Bounding an observable with 2-RDM conditions: 8 electrons in 6 orbitals of the anion [CH2-]C1=NCN1 with its C1–C2 bond stretched to 1.50 Å

The anion C₃H₅N₂⁻ (SMILES [CH2-]C1=NCN1, with its heavy atoms numbered from the left), with its C1–C2 bond stretched from 1.35 to 1.50 Å. Bond lengths in Å: C2–N3 1.35. We keep 8 electrons in 6 localized RHF/6-31G orbitals, and freeze the other 30. Filled in the mean field: 1 = σ(C1–C2), 2 = sp(N5), 3 = π(C2–N3), 4 = π(C1–C2). Empty: 5 = π*(C1–C2–N3), 6 = σ*(C1–C2).

H = Σ h_pq E_pq + ½ Σ (pq|rs)(E_pq E_rs − δ_qr E_ps), where E_pq = a_p†a_q + b_p†b_q, and a and b annihilate up and down electrons. Our bounds are for this finite model, defined by these rounded integrals, with h_pq = h_qp, (pq|rs) = (qp|rs) = (rs|pq) and all others zero. Repulsion integrals under 5 were replaced by their mean field. All energies are in millihartree.
h11 = −3226, h22 = −2426, h33 = −2267, h44 = −2310, h55 = −2285, h66 = −2240, h12 = −1, h13 = 6, h16 = 119, h23 = −85, h24 = −76, h25 = 50, h34 = −181, h35 = 219, h45 = 149
(11|11) = 696, (11|22) = 251, (11|33) = 301, (11|44) = 464, (11|55) = 456, (11|66) = 645, (22|22) = 713, (22|33) = 241, (22|44) = 208, (22|55) = 286, (22|66) = 248, (33|33) = 530, (33|44) = 242, (33|55) = 398, (33|66) = 298, (44|44) = 454, (44|55) = 364, (44|66) = 469, (55|55) = 467, (55|66) = 458, (66|66) = 650
(13|13) = 6, (14|14) = 50, (15|15) = 27, (16|16) = 151, (25|25) = 22, (34|34) = 14, (35|35) = 96, (36|36) = 5, (45|45) = 86, (46|46) = 26, (56|56) = 32
(11|16) = −25, (11|23) = 14, (11|24) = 7, (11|25) = −31, (11|34) = 34, (11|35) = −87, (11|45) = −9, (22|16) = −37, (22|23) = −6, (22|25) = 83, (22|34) = 18, (22|35) = −27, (22|45) = −43, (33|16) = −55, (33|23) = −9, (33|24) = 12, (33|25) = −25, (33|35) = 89, (33|45) = −74, (44|16) = 50, (44|23) = 9, (44|25) = −23, (44|34) = 6, (44|35) = −57, (44|45) = 62, (55|16) = −64, (55|23) = 8, (55|24) = 12, (55|25) = −28, (55|34) = 28, (55|35) = −37, (55|45) = −55, (66|23) = 14, (66|24) = 5, (66|25) = −31, (66|34) = 27, (66|35) = −84, (66|45) = 11
(13|14) = 11, (13|15) = −12, (13|36) = −5, (13|46) = −5, (13|56) = 11, (14|15) = −13, (14|36) = −11, (14|46) = 15, (14|56) = 34, (15|36) = 9, (15|46) = 18, (15|56) = −18, (16|24) = −11, (16|25) = 6, (16|34) = −26, (16|35) = 21, (16|45) = 86, (23|34) = 5, (23|35) = −14, (24|45) = −11, (34|35) = −28, (34|45) = −22, (36|56) = −12

We want two-sided bounds on A = E43, the one-electron density matrix element between π(C2–N3) and π(C1–C2), in the lowest singlet. Which conditions matter for it? The variational 2-RDM (two-electron reduced density matrix) lower bound, or bootstrap, is a semidefinite program. Its unknowns are the one- and two-body moments (expectation values), and it minimizes ⟨H⟩ under conditions that the true state meets. The moments that it finds, the minimizer, need not be those of any state. They can be taken real, and averaged over spin rotations. We start with the sum rules ⟨N⟩ = 8, ⟨E_pq N⟩ = 8⟨E_pq⟩ and ⟨S²⟩ = 0, and with ⟨O†O⟩ ≥ 0 for every O that removes two electrons (the P condition), adds two (Q) or moves one (G). To bound A, we minimize ⟨A⟩ or ⟨−A⟩ instead, with the ceiling ⟨H⟩ ≤ −11423.46, which is just above the energy of the trial state. At each step we try further conditions, going on to larger ones, up to a limit, if none gains much. We shortlist them by their results, and from that list keep the cheapest that narrows the range at least half as much as the best. Tables also give the gain in the energy bound.

For orbital 1, say, α1 = a1†a1, β1 = b1†b1, α1′ = 1 − α1, n1 = E11, m1 = 2 − n1, S1 is its spin, and s1 and d1 project on single and double occupation. A configuration lists the number of electrons in each orbital. We compare with a trial state, here the lowest singlet eigenvector, at −11423.467. Its main configurations, with their weights rounded down, are 222200 95.9%, 222020 1.0%, 122111 0.95%, 220220 0.92%, 022202 0.46%, 222110 0.36%. Numbers are computed in floating point unless they are called proved. Proved bounds are rounded outwards. Unproved energies and gains can be off by 1 in their last digit, as we round them so that they add up. Working uses the printed numbers, an expectation value given without working uses the unrounded moments, and a 0 may be a small number rounded.

The trial state has ⟨A⟩ = 0.00394. Adding λA to H, made Hermitian, would change its energy by λ⟨A⟩ − ½χλ² to second order, with χ = 0.0687 per hartree. So actual states with a small extra energy g can shift ⟨A⟩ by about √(2χg). P, Q and G bound the energy by −11424.833, which is g = 1.373 below the ceiling, and that suggests a range of ±0.01373. Diagonalizing H + λA for all λ shows that actual singlet states within that g shift it by −0.01347 and +0.01477 at most.

Step 1. The range is −0.01011 to 0.01861, a width of 0.02872. We always look at the end that is further from the trial state's value. Here that is the upper end, the minimizer of ⟨−A⟩. We show a few of the moments, rounded, in units of 10⁻⁴. We mostly pick ones that differ a lot from the trial state's, or that A or a test below depends on.
moment | meaning | trial state | minimizer
d6 | σ*(C1–C2) doubly occupied | 52 | 59
m4 | holes in π(C1–C2) | 372 | 497
n5 | electrons in π*(C1–C2–N3) | 574 | 765
n5n6 | electrons in π*(C1–C2–N3) times electrons in σ*(C1–C2) | 116 | 175
E43 | an electron from π(C2–N3) to π(C1–C2) | 39 | 186
E54² | a pair from π(C1–C2) to π*(C1–C2–N3) | −2059 | −2358
E43m3 | an electron from π(C2–N3) to π(C1–C2), times holes in π(C2–N3) | 32 | 97
Against the trial state, the minimizer changes the terms of H that move no electrons by +8.86. Among the others, it saves most on moving a pair from π(C1–C2) to π*(C1–C2–N3) (−2.57), then a pair from π(C2–N3) to π*(C1–C2–N3) (−1.73), then an electron from π(C1–C2) to π*(C1–C2–N3) (−1.04).

In the first two steps we search separately for broken equations ⟨[H, E_pq]⟩ = 0, and may reserve a numbered test for one of them, even if other kinds of test promise more. To find the other numbered tests, we scan thousands of simple inequalities at the minimizer, and pick a few that it breaks, favouring short ones with a large estimated gain.

(1) An eigenstate's energy doesn't change to first order when π(C1–C2) is rotated into π(C2–N3), so ⟨[H, E34]⟩ = 0. We write out the commutator's largest terms, with the moments as plain numbers, and add the others last.
⟨[H, E34]⟩ = ⟨82 m4 + 21 E61E54 − 260 E43m3 − 28 m4n5 − 82 m3 + 184 m4E43 − 86 E61E53 + …⟩ = 82(0.0497) + 21(−0.1829) − 260(0.0097) − 28(0.0852) − 82(0.0274) + 184(0.0112) − 86(−0.0218) + 1.12 ≈ −1.86, which is impossible.

(2) W = 3 S1·S6 − 5 S4·S6 vanishes unless σ*(C1–C2) has an unpaired electron. If only orbital 1 has one too, W ≥ −9/4, and if only 4 has, W ≥ −5/4. If both have, W is −½ in the quartet and −3 or 4 in the doublets. So W ≥ −3 s6.
⟨3 s6 + 3 S1·S6 − 5 S4·S6⟩ = 3(108) + 3(−66) − 5(29) = −19, which is impossible. The trial state gives 11.6.

(3) X = α1′ + β5 − α6 takes integer values, so X(X − 1) ≥ 0.
⟨½X(X − 1)⟩ = ⟨α6 + α1′β5 − α1′α6 − β5α6⟩ = 113 + 48 − 106 − 59 = −4, which is impossible. The trial state gives 5.7.

Erdahl's T1 condition is ⟨O†O + OO†⟩ ≥ 0 for any sum O of products of three annihilators. The three-body terms cancel. T2 is like T1, but for products of a creator followed by two annihilators. Braces limit O to some orbitals. Three sets in braces give the orbitals for each of O's three factors. Doublet or quartet limits O to that spin. We can ask that a few orbitals have a positive reduced density matrix, with only the electron numbers and spins that the other orbitals can complete. Its higher moments are new unknowns, shared with any other condition on those orbitals. A triangle inequality says that the probabilities of an occupation pattern on three spin orbitals and of its opposite have a nonnegative sum. The Brillouin conditions are ⟨[H, E_pq]⟩ = 0, which holds in any eigenstate.
A condition's cost is its number of Lagrange multipliers: one for an equation or inequality, and r(r + 1)/2 for each spin block with r rows, which makes 2034 for P, Q and G.
To search for good orbitals for a type of condition, we estimate the gains of many choices for the end that we look at, solve with up to three of the most promising, and list the best for that end. Other candidates may just take the orbitals of a numbered test. In all we solve with 14 conditions, and list 10.
condition | cost | energy gain | least ⟨A⟩ | greatest ⟨A⟩ | width
(3) alone | 1 | 0.019 | −0.01001 | 0.01849 | 0.02850
(1) alone | 1 | 0.000 | −0.00945 | 0.01796 | 0.02741
(2) alone | 1 | 0.000 | −0.01011 | 0.01854 | 0.02865
Brillouin conditions | 15 | 0.000 | −0.00932 | 0.01776 | 0.02708
quartet T2 on {3,4,5,6}†{1,6}{5,6} | 78 | 0.353 | −0.00796 | 0.01699 | 0.02495
density matrix of {1,4,6} | 91 | 0.374 | −0.00810 | 0.01610 | 0.02420
density matrix of {1,5,6} | 91 | 0.392 | −0.00786 | 0.01607 | 0.02393
T2 on {1,5,6}†{6}{1,4} | 99 | 0.128 | −0.00955 | 0.01782 | 0.02737
T1 on {1,4,5,6} | 220 | 0.391 | −0.00790 | 0.01624 | 0.02414
all triangle inequalities | 440 | 0.019 | −0.01001 | 0.01849 | 0.02850
The Brillouin conditions close 0% of the energy gap, and 6% of the range. We keep quartet T2 on {3,4,5,6}†{1,6}{5,6}.

Step 2. We look at the upper end, the minimizer of ⟨−A⟩.
moment | meaning | trial state | minimizer
n5 | electrons in π*(C1–C2–N3) | 574 | 731
m4n6 | holes in π(C1–C2) times electrons in σ*(C1–C2) | 123 | 158
S1·S5 | spin correlation of σ(C1–C2) and π*(C1–C2–N3) | 22 | 27
E43 | an electron from π(C2–N3) to π(C1–C2) | 39 | 170
E54² | a pair from π(C1–C2) to π*(C1–C2–N3) | −2059 | −2295

(4) This tests the spins and occupations of σ(C1–C2), π(C1–C2) and σ*(C1–C2) with the T1 operators u = a1b4a6, v = a1a4b6 and w = a4a6b6, writing (u,v) for ⟨u†v + vu†⟩.
(u,u) = ⟨α1β4α6 + α1′β4′α6′⟩ = ⟨α6 + α1′β4′ − α1′α6 − β4′α6⟩ = 113 + 44 − 103 − 48 = 6
(v,v) = ⟨α1α4β6 + α1′α4′β6′⟩ = ⟨β6 + α1′α4′ − α1′β6 − α4′β6⟩ = 113 + 20 − 57 − 48 = 28
(w,w) = ⟨α4α6β6 + α4′α6′β6′⟩ = ⟨α4′ − α4′α6 − α4′β6 + α6β6⟩ = 239 − 31 − 48 + 58 = 218
(u,v) = ⟨−a4†b6†b4a6⟩ = 18
(u,w) = ⟨−a4†b6†b4a1⟩ = 11
(v,w) = ⟨a6†a1α4′ − a6†a1β6⟩ = 35 − (−11) = 46
For O = 11u − 7v + w, (O,O) = 121(6) + 49(28) + 218 − 154(18) + 22(11) − 14(46) = −858, which is impossible. The trial state gives 159.

(5) W = 3 S1·S6 − 5 S1·S5 vanishes unless σ(C1–C2) has an unpaired electron. If only orbital 6 has one too, W ≥ −9/4, and if only 5 has, W ≥ −5/4. If both have, W is −½ in the quartet and −3 or 4 in the doublets. So W ≥ −3 s1.
⟨3 s1 + 3 S1·S6 − 5 S1·S5⟩ = 3(103) + 3(−69) − 5(27) = −33, which is impossible. The trial state gives 7.9.

We solve with 12 conditions, and list 8.
condition | cost | energy gain | least ⟨A⟩ | greatest ⟨A⟩ | width
T1 on {4}{6}{1,6} | 7 | 0.059 | −0.00760 | 0.01652 | 0.02412
Brillouin conditions | 15 | 0.008 | −0.00725 | 0.01630 | 0.02355
T1 on {1,6}{1,6}{3,4,5} | 84 | 0.152 | −0.00688 | 0.01600 | 0.02288
density matrix of {1,5,6} | 91 | 0.160 | −0.00696 | 0.01561 | 0.02257
density matrix of {1,4,6} | 91 | 0.169 | −0.00681 | 0.01564 | 0.02245
T2 on {1,4,6} | 423 | 0.097 | −0.00738 | 0.01623 | 0.02361
all triangle inequalities | 440 | 0.000 | −0.00796 | 0.01699 | 0.02495
quartet T2 on {1,3,4,5,6}†{1,5,6}{4,5,6} | 465 | 0.465 | −0.00460 | 0.01317 | 0.01777
We keep quartet T2 on {1,3,4,5,6}†{1,5,6}{4,5,6}.

Step 3. We look at the upper end, the minimizer of ⟨−A⟩. The unit is now 10⁻⁵.
moment | meaning | trial state | minimizer
n5 | electrons in π*(C1–C2–N3) | 5735 | 6743
m1n6 | holes in σ(C1–C2) times electrons in σ*(C1–C2) | 3000 | 3147
S3·S4 | spin correlation of π(C2–N3) and π(C1–C2) | −52 | −205
E43 | an electron from π(C2–N3) to π(C1–C2) | 394 | 1317
E54² | a pair from π(C1–C2) to π*(C1–C2–N3) | −20586 | −22151

(6) This tests the amplitude for moving a pair from σ(C1–C2) to π(C1–C2) with the T1 operators u = a1b1a6, v = a4b4a6 and w = b4a5a6.
(u,u) = ⟨α1β1α6 + α1′β1′α6′⟩ = ⟨α6 + α1′β1′ − α1′α6 − β1′α6⟩ = 53.5
(v,v) = ⟨α4β4α6 + α4′β4′α6′⟩ = ⟨α6 + α4′β4′ − α4′α6 − β4′α6⟩ = 1790.9
(w,w) = ⟨β4α5α6 + β4′α5′α6′⟩ = ⟨β4′ − β4′α5 − β4′α6 + α5α6⟩ = 482.7
(u,v) = ⟨a4†b4†b1a1⟩ = 307
(u,w) = ⟨−a5†b4†b1a1⟩ = 66
(v,w) = ⟨a5†a4β4′ − a5†a4α6⟩ = 593.4
For O = 10u − 2v + w, (O,O) = 100(53.5) + 4(1790.9) + 482.7 − 40(307) + 20(66) − 4(593.4) ≈ −337, which is impossible. The trial state gives 429.

The stability condition is ⟨[O†, [H, O]]⟩ ≥ 0 for every combination O of the E_pq, which keeps N and S and so can't lower the energy.
We solve with 13 conditions, and list 9.
condition | cost | energy gain | least ⟨A⟩ | greatest ⟨A⟩ | width
(6) with any coefficients | 6 | 0.003 | −0.00459 | 0.01314 | 0.01773
Brillouin conditions | 15 | 0.002 | −0.00400 | 0.01273 | 0.01673
T1 on {1,4,5,6} | 220 | 0.009 | −0.00453 | 0.01305 | 0.01758
all triangle inequalities | 440 | 0.000 | −0.00460 | 0.01317 | 0.01777
quartet T2 on {1,3,4,5,6}†{1,4,5}{3,4,5} | 465 | 0.044 | −0.00428 | 0.01277 | 0.01705
density matrix of {1,4,5,6} | 507 | 0.244 | −0.00270 | 0.01048 | 0.01318
T1 on {4,6}{1,3,5,6}{1,4,5,6} | 510 | 0.088 | −0.00397 | 0.01241 | 0.01638
T2 on {3,5}†{1,6}{2,3,4,5} | 664 | 0.028 | −0.00436 | 0.01290 | 0.01726
stability condition | 666 | 0.000 | −0.00460 | 0.01317 | 0.01777
We keep the density matrix of {1,4,5,6}.

Step 4. We look at the lower end, the minimizer of ⟨A⟩. The unit is now 10⁻⁴.
moment | meaning | trial state | minimizer
n5 | electrons in π*(C1–C2–N3) | 574 | 562
S3·S4 | spin correlation of π(C2–N3) and π(C1–C2) | −5 | −1
E43 | an electron from π(C2–N3) to π(C1–C2) | 39 | −27
E61² | a pair from σ(C1–C2) to σ*(C1–C2) | −1380 | −1402
E61E54 | electrons from σ(C1–C2) to σ*(C1–C2) and from π(C1–C2) to π*(C1–C2–N3) | −1798 | −1827

T2′ extends T2 by letting each of its two squares add its own single annihilators, on any of the same orbitals, to O.
We solve with 21 conditions, and list 10. From a long list like this one we also drop some at random, but never the best of all for that end.
condition | cost | energy gain | least ⟨A⟩ | greatest ⟨A⟩ | width
Brillouin conditions | 15 | 0.001 | −0.00238 | 0.00999 | 0.01237
T2′ on {1,3,4}†{5,6}{5,6} | 259 | 0.007 | −0.00263 | 0.01042 | 0.01305
T2′ on {1,2,3} | 606 | 0.000 | −0.00270 | 0.01048 | 0.01318
T1 on {1,5,6}{3,4,5}{1,3,4,6} | 721 | 0.031 | −0.00231 | 0.01018 | 0.01249
T1 on {1,3,4,5,6} | 875 | 0.041 | −0.00217 | 0.01005 | 0.01222
quartet T2 on {1,2,3,4,5,6}†{1,4,5,6}{3,4,5,6} | 1830 | 0.101 | −0.00159 | 0.00923 | 0.01082
all of T1 | 2695 | 0.056 | −0.00205 | 0.00987 | 0.01192
quartet T2 | 4095 | 0.118 | −0.00134 | 0.00906 | 0.01040
T2 on {1,3,4,6}†{1,3,4,6}{1,3,4,5,6} | 5476 | 0.061 | −0.00204 | 0.00975 | 0.01179
T2′ on {1,3,4,5,6} | 10455 | 0.213 | 0.00023 | 0.00760 | 0.00737
We keep T2′ on {1,3,4,5,6}.

For comparison, we add whole conditions to P, Q and G in place of ours.
condition | cost | energy gap | width | width with the Brillouin conditions too
all of T1 | 2695 | 0.467 | 0.01640 | 0.01544
all of T2′ | 30201 | 0.055 | 0.00587 | 0.00554

For the conditions that we kept, the Lagrange multipliers write A and −A as constants plus terms with nonnegative expectation values (sum-of-squares certificates, too long to print). Rounding them and the trial state, checking in exact arithmetic and rounding the result outwards proves 0.00023 ≤ ⟨A⟩ ≤ 0.00761.